Weighted Anderson clusters for a spin-½ Heisenberg strip with three sites, one triangle and one hexagon per cell

Each cell n ∈ ℤ has spins aₙ, bₙ and cₙ of length ½ (ħ = 1), and

H = Σₙ [−aₙ·bₙ + 1.5 (aₙ·cₙ + aₙ·bₙ₊₁ + bₙ·cₙ + cₙ·aₙ₊₂)].

Bound the ground-state energy per cell, e, by sharing each coupling among its copies in a finite cluster, equally and then optimally.

Gaps and percentage ranges come from the printed, rounded bounds, and the ranges are rounded outwards (lower ends down, upper ends up).

If the translates of K add up to H, then e is at least K's lowest level. All bounds are verified and rounded outwards. On the consecutive sites c₁, a₂, b₂, c₂, a₃, b₃ (written c₁…b₃), equal shares give

K = −(1/2) (a₂·b₂ + a₃·b₃) + (3/2) (a₂·c₂ + a₂·b₃ + b₂·c₂ + c₁·a₃).

The sectors of K begin at −3.6614 for total spin 0 (5 multiplets), −2.692 for 1 (9), −1.271 for 2 (5) and 1.25 for 3 (1). So e ≥ −3.662.

The lowest multiplet has ⟨a₂·b₂⟩ = 0.20 and ⟨a₃·b₃⟩ = 0.06. To first order, moving part of a negative coupling to a copy with a lower mean raises the level. Optimizing and rounding gives

K = 0.75 a₂·b₂ − 1.75 a₃·b₃ + 1.5 a₂·c₂ + 1.5 a₂·b₃ + 1.5 b₂·c₂ + 1.5 c₁·a₃.

The sectors of K begin at −3.576 for total spin 0, −2.691 for 1, −1.373 for 2 and 1.25 for 3. So e ≥ −3.576.

Matrix-product states of bond dimension χ give e ≤ −2.144 (χ = 2), −2.329 (χ = 4), −2.444 (χ = 8), −2.467 (χ = 16), −2.476 (χ = 32) and −2.478 (χ = 48). For 12 of the 23 clusters tried, picked by their results, the table has the lower bound with equal shares, that level's total spin, and the bound with optimized shares. A gap is the distance to −2.478 as a fraction of |e| ≈ 2.478.

cluster | spins | states | equal shares | total spin | gap | optimized | gap | time
c₁…b₃ | 6 | 64 | −3.662 | 0 | 48% | −3.576 | 44% | 0.03 s
a₁…a₃ | 7 | 128 | −3.127 | ½ | 26% | −2.825 | 14% | 0.03 s
a₁…b₃ | 8 | 256 | −2.900 | 1 | 17% | −2.791 | 13% | 0.07 s
c₁…b₄ | 9 | 512 | −2.707 | 3/2 | 9.2% | −2.687 | 8.4% | 0.1 s
a₁…a₄ | 10 | 1024 | −2.899 | 0 | 17% | −2.774 | 12% | 0.2 s
b₁…b₄ | 10 | 1024 | −2.762 | 1 | 11% | −2.682 | 8.2% | 0.2 s
c₁…c₄ | 10 | 1024 | −2.732 | 1 | 10% | −2.665 | 7.5% | 0.2 s
a₁…b₄ | 11 | 2048 | −2.730 | ½ | 10% | −2.649 | 6.9% | 0.3 s
a₁…c₄ | 12 | 4096 | −2.760 | 0 | 11% | −2.619 | 5.7% | 0.6 s
c₁…c₅ | 13 | 8192 | −2.702 | ½ | 9.0% | −2.598 | 4.8% | 0.9 s
a₁…b₅ | 14 | 16384 | −2.643 | 1 | 6.7% | −2.565 | 3.5% | 2 s
c₁…a₆ | 14 | 16384 | −2.664 | 1 | 7.5% | −2.564 | 3.5% | 3 s

So −2.564 ≤ e ≤ −2.478. The lower bound comes from the row c₁…a₆, whose shares are listed below. Optimized, a₁…c₄ already beats the −2.643 of 14 spins with equal shares. On a₁…b₄ optimizing gains 0.081. With the rest kept equal, reweighting aₙ·bₙ alone recovers 13% of the unrounded gain; aₙ·cₙ, aₙ·bₙ₊₁, bₙ·cₙ and cₙ·aₙ₊₂ alone, 75% (separate gains need not add up).

On c₁…a₆, the rounded shares below, listed from left to right, prove e ≥ −2.564. At the optimum, some state of the lowest level gives all copies of a term one mean. The means are uncertified.

term | copies' means at equal shares | new shares | common mean at the optimum | trial state
aₙ·bₙ | 0.21, 0.17, 0.19, 0.21 | 0.27, −0.18, −0.9, −0.19 | 0.210 | 0.212
aₙ·cₙ | −0.33, −0.31, −0.29, −0.49 | 0.41, 0.31, 0.76, 0.02 | −0.369 | −0.373
aₙ·bₙ₊₁ | −0.53, −0.42, −0.47 | 0.09, 0.61, 0.8 | −0.414 | −0.391
bₙ·cₙ | −0.55, −0.35, −0.35, −0.41 | 0.43, 0.15, 0.65, 0.27 | −0.438 | −0.437
cₙ·aₙ₊₂ | −0.43, −0.26, −0.39, −0.52 | 0.22, 0.87, 0.09, 0.32 | −0.349 | −0.309

The classical energy is −1.75, so fluctuations deepen it by 41.6 to 46.6%. Linear spin-wave theory gives −2.4041, above [−2.564, −2.478].

With coupling J on aₙ·cₙ, aₙ·bₙ₊₁, bₙ·cₙ and cₙ·aₙ₊₂, the cluster c₁…b₃ has these rounded best shares. The upper bounds use χ ≤ 16.

J | equal-share bound | shares of aₙ·bₙ | e ≥ | e ≤
0.375 | −1.042 | 0, −1 | −1.028 | −0.788
0.75 | −1.904 | 0.25, −1.25 | −1.866 | −1.344
2.25 | −5.430 | 1.25, −2.25 | −5.297 | −3.596
3 | −7.201 | 1.75, −2.75 | −7.021 | −4.727